The best shape of cluster for the Hubbard model on the hexagonal close-packed lattice at n = 1

Spin-½ electrons move on an infinite three-dimensional lattice with sites A and B in each cell. Each cell's bonds, with the far end's cell offset in brackets, are of two types:
  α: A–B, B–A(1,0,0), B–A(0,1,0), B–A(0,0,1), B–A(1,0,1), B–A(0,1,1)
  β: A–A(1,0,0), B–B(1,0,0), A–A(0,1,0), B–B(0,1,0), A–A(1,−1,0), B–B(1,−1,0)
Each site has twelve bonds.

  H = −Σ_bonds t T_ij + Σ_sites U d_i,

with T_ij = Σ_σ (c†_iσ c_jσ + h.c.), n_i = n_i↑ + n_i↓ and d_i = n_i↑ n_i↓. Here t = 1 and U = 8. There is n = 1 electron per site, and e is the ground-state energy per site.

Which of these clusters of five sites gives the highest lower bound on e? Sites are named by position, so B100 is site B of cell (1,0,0).
  (a) A010 B010 A011 B011 A100
  (b) A021 B110 A111 B111 A201
  (c) A010 B010 B011 B100 A111
  (d) A010 B010 B020 B100 A111
  (e) A010 B010 B020 A100 A110
  (f) A010 B010 A011 A100 A110
  (g) A010 B010 A020 A100 A110
  (h) A010 B010 A100 B100 A110
  (i) B000 A001 B001 A011 A101

Bounds are rounded outwards (lower ones down, upper ones up), and a tiny safety margin can shift even round values. Gaps come from the printed numbers.

Averaging a ground state over the lattice's symmetries keeps its energy and gives equivalent terms equal means. All sites are equivalent. So if a cluster operator h has the same total coefficient, for each type of term, as one cell of H − μ Σ n_i, then 2e − 2μ = ⟨h⟩, which is at least the lowest level λ of h over all sectors of particle number and Sᶻ. Each bound has its own best μ, and a cluster's means refer to a mixture of the lowest states of h with the right density. A cell has six α bonds and six β bonds, so with the sites numbered as listed, equal weights are:
cluster | bonds | shape | weight of a bond (α, β) | of a site
(a) | α 12 23 34, β 15 | path | 2, 6 | 2/5
(b) | α 23 34, β 13 35 | star | 3, 3 | 2/5
(c) | α 12 25 35 45, β 24 | triangle, two dangling sites | 3/2, 6 | 2/5
(d) | α 12 25 45, β 23 24 | triangle, two dangling sites | 2, 3 | 2/5
(e) | α 12 25, β 14 15 23 45 | two triangles, one dangling site | 3, 3/2 | 2/5
(f) | α 12 23 25, β 14 15 45 | two triangles, one dangling site | 2, 2 | 2/5
(g) | α 12 23 25, β 13 14 15 35 45 | five triangles | 2, 6/5 | 2/5
(h) | α 12 25 34 45, β 13 15 24 35 | four triangles | 3/2, 3/2 | 2/5
(i) | α 12 14 15 23 34 35, β 24 25 45 | seven triangles | 1, 2 | 2/5

Upper bounds come from trial states. Uncorrelated sites, filled at random so as to minimize just the on-site terms, have energy 0. A Hartree–Fock state in a doubled cell (local spins up to 0.41, hardly any net spin) gives e ≤ −0.8481. Separate rods holding 5/9 of the bonds, in matrix-product states of bond dimension 50, give e ≤ −0.5687. A gap is the distance from a lower bound to −0.8481, relative to the energy 0.8481 gained over the uncorrelated sites.

Each bound is at its best μ. N lists the particle numbers in one optimal mixture, with uncertified probabilities.
cluster | equal weights | optimized weights | gap | N | seconds
(a) | −7.4835 | −6.6371 | 683% | 4 (0.103), 5 (0.794), 6 (0.103) | 0.2
(b) | −4.9754 | −4.3246 | 410% | 3 (0.123), 4 (0.032), 5 (0.659), 6 (0.099), 7 (0.073), 8 (0.012), others (0.002) | 0.2
(c) | −6.5789 | −5.0415 | 494% | 4 (0.197), 5 (0.607), 6 (0.196) | 0.6
(d) | −5.0976 | −4.2837 | 405% | 5 | 0.3
(e) | −4.2020 | −3.8051 | 349% | 4 (0.17), 5 (0.66), 6 (0.17) | 0.2
(f) | −4.3233 | −3.7694 | 344% | 4 (0.11), 5 (0.78), 6 (0.11) | 0.2
(g) | −3.4084 | −2.6928 | 218% | 4 (0.166), 5 (0.669), 6 (0.165) | 0.3
(h) | −3.1051 | −2.9256 | 245% | 5 | 0.2
(i) | −2.7051 | −2.4452 | 188% | 5 | 0.1

Cluster (i) is best either way. Reweighting helps (c) most, by 1.5374.

The weights of (a), at μ = 4, round to
  h = −5.07 T_12 − 0.62 T_23 − 0.31 T_34 − 6 T_15 + 11.94 d_1 + 1.4 d_2 + 0.6 d_3 − 0.13 d_4 + 2.19 d_5 − 5.97 n_1 − 0.7 n_2 − 0.3 n_3 + 0.07 n_4 − 1.1 n_5.
With 0, 1, 2, … electrons the lowest levels are about 0.00, −11.71, −19.75, −20.64, −21.278, −21.274, −21.271, −20.63, −19.74, −11.70, 0.00. The proved minimum gives e ≥ [−21.2782 + 4 × 2]/2 = −6.6391. A separate certificate, not shown, has less rounded coefficients, and its own minimum over all particle numbers gives −6.6371.

The weights of (g), at μ = 6.55, round to
  h = −4.14(T_12 + T_25)/2 − 1.86 T_23 − 3.36(T_13 + T_35)/2 − 0.77(T_14 + T_45)/2 − 1.87 T_15 + 7.77(d_1 + d_5)/2 + 5.39 d_2 + 2.4 d_3 + 0.44 d_4 − 6.26(n_1 + n_5)/2 − 4.16 n_2 − 2.41 n_3 − 0.27 n_4.
The levels are about 0.00, −8.95, −16.99, −17.77, −18.483, −18.489, −18.487, −17.94, −16.09, −13.46, −10.20. The proved minimum gives e ≥ [−18.4887 + 6.55 × 2]/2 ≥ −2.6944. A separate certificate with less rounded coefficients gives −2.6928.

For (i), at μ = 5.98, h is the sum over rows of the coefficient times the average of the operators.
operators | equal share | mean at equal shares (uncertified) | optimized coefficient, rounded
d_i, total 16:
  d_1, d_3 | 2/5 | 0.13 | 2.24
  d_2, d_4, d_5 | 3/5 | 0.13 | 13.76
n_i, total −11.96:
  n_1, n_3 | 2/5 | 1.11 | −1.09
  n_2, n_4, n_5 | 3/5 | 0.93 | −10.87
The terms that leave no choice add −6(T_12 + T_14 + T_15 + T_23 + T_34 + T_35)/6 − 6(T_24 + T_25 + T_45)/3.
The levels are about 0.00, −8.39, −15.78, −16.31, −16.809, −16.851, −16.76, −15.66, −13.85, −10.88, −7.92. The proved minimum gives e ≥ [−16.8511 + 5.98 × 2]/2 ≥ −2.4456. A separate certificate with less rounded coefficients gives −2.4452. Equal weights let ⟨n_1⟩ exceed ⟨n_2⟩ by 0.18, and the optimum brings both to about 1.00.

The gap 1.5971 of (i) splits among the terms of H by the difference of their uncertified means:
term | coefficient per site | mean in the bound | in the best trial state | part of the gap
T_ij on α bonds | −3 | 0.4949 | 0.2689 | 0.678
T_ij on β bonds | −3 | 0.6997 | 0.2320 | 1.403
d_i | 8 | 0.1423 | 0.0818 | −0.484

Two shapes can share H, each adding its own λ. Pairing (i) with (a), (b), (c), (d), (e), (f), (g) or (h) gains nothing at this precision.

Result: −2.4452 ≤ e ≤ −0.8481, a gap of 188%. The lower bound comes from the separate certificate for cluster (i).

With U set to zero, the optimized bounds become (a) −8.4281, (b) −6.0001, (c) −6.7501, (d) −6.0001, (e) −5.4336, (f) −5.4297, (g) −4.0001, (h) −4.3924 and (i) −3.8730, so the lead is unchanged.